Classical Heisenberg spins on the triangular lattice, with J₁, J₂, J₄ and J₅

The infinite triangular lattice consists of the integer points (x, y), with metric R² = x² + xy + y². Each site has a classical unit vector S in three dimensions, and H = Σ J Sᵢ·Sⱼ, counting each pair once, with couplings labelled by symmetry class.

class | R² | example | pairs per site
1 | 1 | (0,0) to (1,0) | 3
2 | 3 | (0,0) to (1,1) | 3
4 | 7 | (0,0) to (2,1) | 6
5 | 9 | (0,0) to (3,0) | 3

Bound the ground-state energy per site, E₀, for (J₁, J₂, J₄, J₅) = (5, 5, 5, 1), (8, −1, 1, 1), (20, 3, −1, 2) and (8, −1, 4, −2).

Decimal bounds are rounded outwards (lower ones down, upper ones up). Gaps come from the printed bounds.

The Luttinger–Tisza method relaxes |S| = 1 on every site to ⟨|S|²⟩ = 1 on average. The energy is then a quadratic form in Fourier modes, so E₀ ≥ min λ(k), where λ is Λ = ½ Σ J e^(ik·r), summed over the separations r. Here k·r = ux + vy.
Λ = J₁(cos u + cos(u−v) + cos v) + J₂(cos(2u−v) + cos(u+v) + cos(u−2v)) + J₄(cos(3u−v) + cos(3u−2v) + cos(2u+v) + cos(2u−3v) + cos(u+2v) + cos(u−3v)) + J₅(cos 3u + cos(3u−3v) + cos 3v)

Symmetric points of the zone give:
k₁ = (0°, 0°): 3J₁ + 3J₂ + 6J₄ + 3J₅
k₂ = (180°, 0°): −J₁ − J₂ − 2J₄ − J₅
k₃ = (−120°, 120°): (6J₂ + 6J₅ − 3J₁ − 6J₄)/2

For (5, 5, 5, 1), in terms of each class's mean C = ⟨Sᵢ·Sⱼ⟩, the energy per site is E = 15C₁ + 15C₂ + 30C₄ + 3C₅ ≥ −63. A squared sum of the spins a, b, c, … of a cluster is never negative, and averaging it over the cluster's symmetry images constrains these means. Brackets give the classes of its pairs. Elaborate squares can do better than simple ones, but are listed only where they match the best bound from λ.
On the 4-site cluster a (1,0), b (2,0), c (−1,1), d (0,3) [ab in class 1; ac in 2; ad, bc, bd, cd in 4], ⟨|a + b + c + d|²⟩ = 4 + 2C₁ + 2C₂ + 8C₄, so L₁ = 2 + C₁ + C₂ + 4C₄ ≥ 0.
On the 4-site cluster a (0,0), b (3,0), c (0,1), d (1,1) [ac, cd in 1; ad, bd in 2; bc in 4; ab in 5], ⟨|a + b + c + d|²⟩ = 4 + 4C₁ + 4C₂ + 2C₄ + 2C₅, so L₂ = 2 + 2C₁ + 2C₂ + C₄ + C₅ ≥ 0.
On the centred triangle a (1,−1), b (−1,0), c (0,0), d (0,1) [ac, bc, cd in 1; ab, ad, bd in 2], ⟨|a + b + c + d|²⟩ = 4 + 6C₁ + 6C₂, so L₃ = 2 + 3C₁ + 3C₂ ≥ 0. So E + 21 = (27/4)L₁ + 3L₂ + (3/4)L₃ ≥ 0.
In floating point, λ = 63, −21, −9/2 at the symmetric points. The least found is −21, at k₂.
Collinear spins at azimuth k·r on the site at r, with k = (180°, 0°), all at polar angle 90° (as whenever none is given), have C = (−1/3, −1/3, −1/3, −1/3) and E = −21. So E₀ = −21. Relative to the size of the upper bound, the gaps were 200% (bonds) and 0 (squares). The lower bound used only ⟨|S|²⟩ = 1, so it holds for every mode. The uniform mode has eigenvalue 63, so at magnetization M, E ≥ −21 + 84M², and a field h ≥ 168, which adds −hM, saturates the spins.

For (8, −1, 1, 1), E = 24C₁ − 3C₂ + 6C₄ + 3C₅ ≥ −36.
On the rhombus a (0,0), b (1,0), c (0,1), d (1,1) [ab, ac, bc, bd, cd in 1; ad in 2], ⟨|a + 2b + 2c + d|²⟩ = 10 + 24C₁ + 2C₂, so L₄ = 5 + 12C₁ + C₂ ≥ 0.
On a (0,−1), b (−2,0), c (0,0), d (1,0), e (0,1) [ac, cd, ce, de in 1; ab, ad in 2; ae, bc in a further class 3, with R² = 4; be in 4; bd in 5], ⟨|b + 2c + 2d + 2e − a|²⟩ = 14 + 20C₁ − 6C₂ + 4C₄ + 4C₅, so L₅ = 7 + 10C₁ − 3C₂ + 2C₄ + 2C₅ ≥ 0.
On a (0,−1), b (−1,0), c (1,0), d (2,0), e (1,1), f (0,2) [ab, cd, ce, de, ef in 1; ac, cf in 2; bc, df in 3; ad, ae, be, bf in 4; af, bd in 5], ⟨|2a + b − c + d + 2e + f|²⟩ = 12 + 6C₁ − 6C₂ + 18C₄ + 6C₅, so L₆ = 2 + C₁ − C₂ + 3C₄ + C₅ ≥ 0. So E + 15 = (5/4)L₄ + (3/4)L₅ + (3/2)L₆ + (1/2)(1 − C₂) ≥ 0.
Here λ = 30, −10, −15 at the symmetric points. The least found is −15, at k₃.
Coplanar spins with k = (120°, −120°) have C = (−1/2, 1, −1/2, 1) and E = −15. So E₀ = −15. The gaps were 140% (bonds) and 0 (squares).

For (20, 3, −1, 2), E = 60C₁ + 9C₂ − 6C₄ + 6C₅ ≥ −81.
On a (−1,−1), b (0,0), c (1,0), d (0,1) [bc, bd, cd in 1; ab in 2; ac, ad in 4], ⟨|b + c + d − a|²⟩ = 4 + 6C₁ − 2C₂ − 4C₄, so L₇ = 2 + 3C₁ − C₂ − 2C₄ ≥ 0.
On the sites of L₄, ⟨|a + b + c + d|²⟩ = 4 + 10C₁ + 2C₂, so L₈ = 2 + 5C₁ + C₂ ≥ 0.
On the centred triangle a (0,0), b (3,0), c (1,1), d (0,3) [ac, bc, cd in 2; ab, ad, bd in 5], ⟨|a + b + c + d|²⟩ = 4 + 6C₂ + 6C₅, so L₉ = 2 + 3C₂ + 3C₅ ≥ 0.
On (0,0), (3,0), (0,3) [all pairs in class 5], ⟨|a + b + c|²⟩ = 3 + 6C₅, so L₁₀ = 1 + 2C₅ ≥ 0. So E + 297/10 = 3L₇ + (51/5)L₈ + (3/5)L₉ + (21/10)L₁₀ ≥ 0.
Here λ = 69, −23, −12 at the symmetric points. A numerical search suggests the line k = (180° + q, 2q). Along it, with t = cos q, λ = 64t⁶ + 32t⁵ − 112t⁴ − 80t³ + 92t² + 2t − 21, which is least at t = 0.9442. The least found is −24.0880, at k = (199.2°, 38.5°). A grid of N steps along each reciprocal period misses at most B(2π/N)²/8, where B sums bounds on Λ's second derivatives in those phases. With B = 244, the grids N = 8, 64, 8192 (refined only where needed, in interval arithmetic) have the least λ = −23, −24.0472, −24.0880, and so prove E₀ ≥ −41.9, −24.35, −24.0881.
Coplanar spins with k = (−160.8°, 38.5°) have C = (−0.368523, −0.022410, −0.203423, −0.499245) and E ≤ −24.0880. So −24.0881 ≤ E₀ ≤ −24.0880. The gaps were 236% (bonds), 23% (squares) and 0.00042% (Luttinger–Tisza, all from the grid and rounding).

For (8, −1, 4, −2), E = 24C₁ − 3C₂ + 24C₄ − 6C₅ ≥ −57.
On (0,0), (1,0), (0,1) [all pairs in class 1], ⟨|a + b + c|²⟩ = 3 + 6C₁, so L₁₁ = 1 + 2C₁ ≥ 0.
On (3,0), (0,1), (1,3) [all pairs in class 4], ⟨|a + b + c|²⟩ = 3 + 6C₄, so L₁₂ = 1 + 2C₄ ≥ 0. So E + 33 = 12L₁₁ + 12L₁₂ + 3(1 − C₂) + 6(1 − C₅) ≥ 0.
Here λ = 39, −13, −33 at the symmetric points. The least found is −33, at k₃.
Coplanar spins with k = (120°, −120°) have C = (−1/2, 1, −1/2, 1) and E = −33. So E₀ = −33. The gaps were 73% (bonds) and 0 (squares).